Charge transfer with four strictly correlated electrons on 8 sites of a square lattice

A finite lattice model has four electrons, at most two per site. The sites are A (0,0), B (0,1), C (0,2), D (7,0), E (4,1), F (5,1), G (6,1), H (7,1):

  A             D
  B       E F G H
  C

The gate-screened pair energy 200(1/r − 1/√(r² + 36)) is rounded to w = 167, 109, 68, 58, 37, 34, 22, 21, 14, 14, 10, 9, 7, 7, 6 at squared distances r² = 1, 2, 4, 5, 9, 10, 16, 17, 25, 26, 36, 37, 49, 50, 53. A pair on one site has w = 250. For 0 ≤ x ≤ 1 the mean occupations are ρ = A 0.3, B 0.3, C x, D 1 − x, E 0.5, F 0.6, G 0.6, H 0.7. A plan is a mixture of configurations (lists of occupied sites) with these means, and V(x) is the least mean repulsion of any plan.

The pair energies are
    A   B   C   D   E   F   G   H
A 250 167  68   7  21  14   9   7
B     250 167   7  22  14  10   7
C         250   6  21  14   9   7
D             250  34  58 109 167
E                 250 167  68  37
F                     250 167  68
G                         250 167
H                             250

Lower bounds. For a potential u on the sites, let c be the least of repulsion minus summed u over the 266 configurations. Averaging over a plan gives V(x) ≥ c + Σ u_i ρ_i(x), a line of slope u_C − u_D. Each u below is optimal at the stated x, and a configuration that attains c is in brackets.
1. At x = 0, u = (1, 1, 0, 274, 211, 327, 378, 335) has c = 248 − 864 = −616 (ADEG) and Σuρ = 1037.6 − 274x, so V ≥ 421.6 − 274x.
2. At x = 1, u = (0, 99, 98, 51, 136, 221, 216, 113) has c = 196 − 450 = −254 (ACEG) and Σuρ = 490 + 47x, so V ≥ 236 + 47x.
3. Lines 1 and 2 cross at x ≈ 0.58, where u = (0, 2, 0, 141, 125, 241, 247, 203) has c = 178 − 444 = −266 (ACFH) and Σuρ = 639 − 141x, so V ≥ 373 − 141x.
4. Lines 1 and 3 cross at x ≈ 0.37, where u = (1, 1, 0, 227, 211, 327, 331, 288) has c = 248 − 770 = −522 (ADEG) and Σuρ = 929.5 − 227x, so V ≥ 407.5 − 227x.
5. Lines 2 and 3 cross at x ≈ 0.73, where u = (0, 99, 97, 82, 125, 241, 247, 144) has c = 281 − 585 = −304 (ACFG) and Σuρ = 567.8 + 15x, so V ≥ 263.8 + 15x.
6. Lines 3 and 4 cross at x ≈ 0.40, where u = (0, 1, 0, 142, 126, 242, 247, 204) has c = 178 − 446 = −268 (ACFH) and Σuρ = 641.5 − 142x, so V ≥ 373.5 − 142x.
7. Lines 2 and 5 cross at x ≈ 0.87, where u = (0, 99, 97, 72, 135, 241, 237, 134) has c = 281 − 575 = −294 (ACFG) and Σuρ = 549.8 + 25x, so V ≥ 255.8 + 25x.

Upper bounds. At both ends, and wherever the highest line changes, a plan attains it:
x = 0: 0.3 BDFH + 0.3 DEGH + 0.2 ADFG + 0.1 ADEG + 0.1 DEFH costs 0.3·321 + 0.3·582 + 0.2·364 + 0.1·248 + 0.1·531 = 421.6.
Lines 1 and 4, x = 14.1/47 = 0.3: 0.3 AEGH + 0.3 BDFH + 0.2 CDFG + 0.1 CDEG + 0.1 DEFH costs 0.3·309 + 0.3·321 + 0.2·363 + 0.1·247 + 0.1·531 = 339.4.
Lines 4 and 6, x = 34/85 = 0.4: 0.3 AEGH + 0.2 BDFH + 0.2 CDEG + 0.1 BFFH + 0.1 CDFG + 0.1 CDFH costs 0.3·309 + 0.2·321 + 0.2·247 + 0.1·421 + 0.1·363 + 0.1·320 = 316.7.
Lines 6 and 3, x = 0.5: 0.2 AEGH + 0.2 BDFH + 0.2 CDEG + 0.1 ACFH + 0.1 BFFH + 0.1 CDFG + 0.1 CEGH costs 0.2·309 + 0.2·321 + 0.2·247 + 0.1·178 + 0.1·421 + 0.1·363 + 0.1·309 = 302.5.
Lines 3 and 5, x = 109.2/156 = 0.7: 0.3 ACFH + 0.2 BEGH + 0.2 CDEG + 0.1 BFFH + 0.1 CDFG + 0.1 CEGH costs 0.3·178 + 0.2·311 + 0.2·247 + 0.1·421 + 0.1·363 + 0.1·309 = 274.3.
Lines 5 and 7, x = 8/10 = 0.8: 0.2 ACFH + 0.2 CDEG + 0.2 CEGH + 0.1 ACFG + 0.1 BCFH + 0.1 BEGH + 0.1 BFFH costs 0.2·178 + 0.2·247 + 0.2·309 + 0.1·281 + 0.1·277 + 0.1·311 + 0.1·421 = 275.8.
Lines 7 and 2, x = 19.8/22 = 0.9: 0.3 CEGH + 0.2 ACFG + 0.2 BCFH + 0.1 ACFH + 0.1 BEFH + 0.1 CDEG costs 0.3·309 + 0.2·281 + 0.2·277 + 0.1·178 + 0.1·315 + 0.1·247 = 278.3.
x = 1: 0.3 BCFH + 0.3 CEGH + 0.2 ACFG + 0.1 ACEG + 0.1 CEFH costs 0.3·277 + 0.3·309 + 0.2·281 + 0.1·196 + 0.1·314 = 283.
Mixing neighbouring plans attains it in between, so V is exact throughout. Its greatest sag below its end-to-end chord is 50.28, and relative to that the largest gap was 56% with 2 lines, 8.9% with 3 or 4 and 1.4% with 5 or 6.

At a kink two potentials are optimal, so their difference stops a combination of counts n from fluctuating:
x | slope | in every optimal plan
0.3 | −274 → −227 | n(DGH) = 2
0.4 | −227 → −142 | 85n(BC) + 84n(A) + n(GH) = 86, and also n(ABC) = 1
0.5 | −142 → −141 | 2n(B) + n(ACG) = 2
0.7 | −141 → 15 | 97n(BC) − 59n(DH) = 38
0.8 | 15 → 25 | n(E) − n(DGH) = −1
0.9 | 25 → 47 | 22n(CE) + 21n(AB) + n(F) = 44, and also n(CEF) = 2
For any bias b between −141 and 15, V(x) − bx is least at x = 0.7.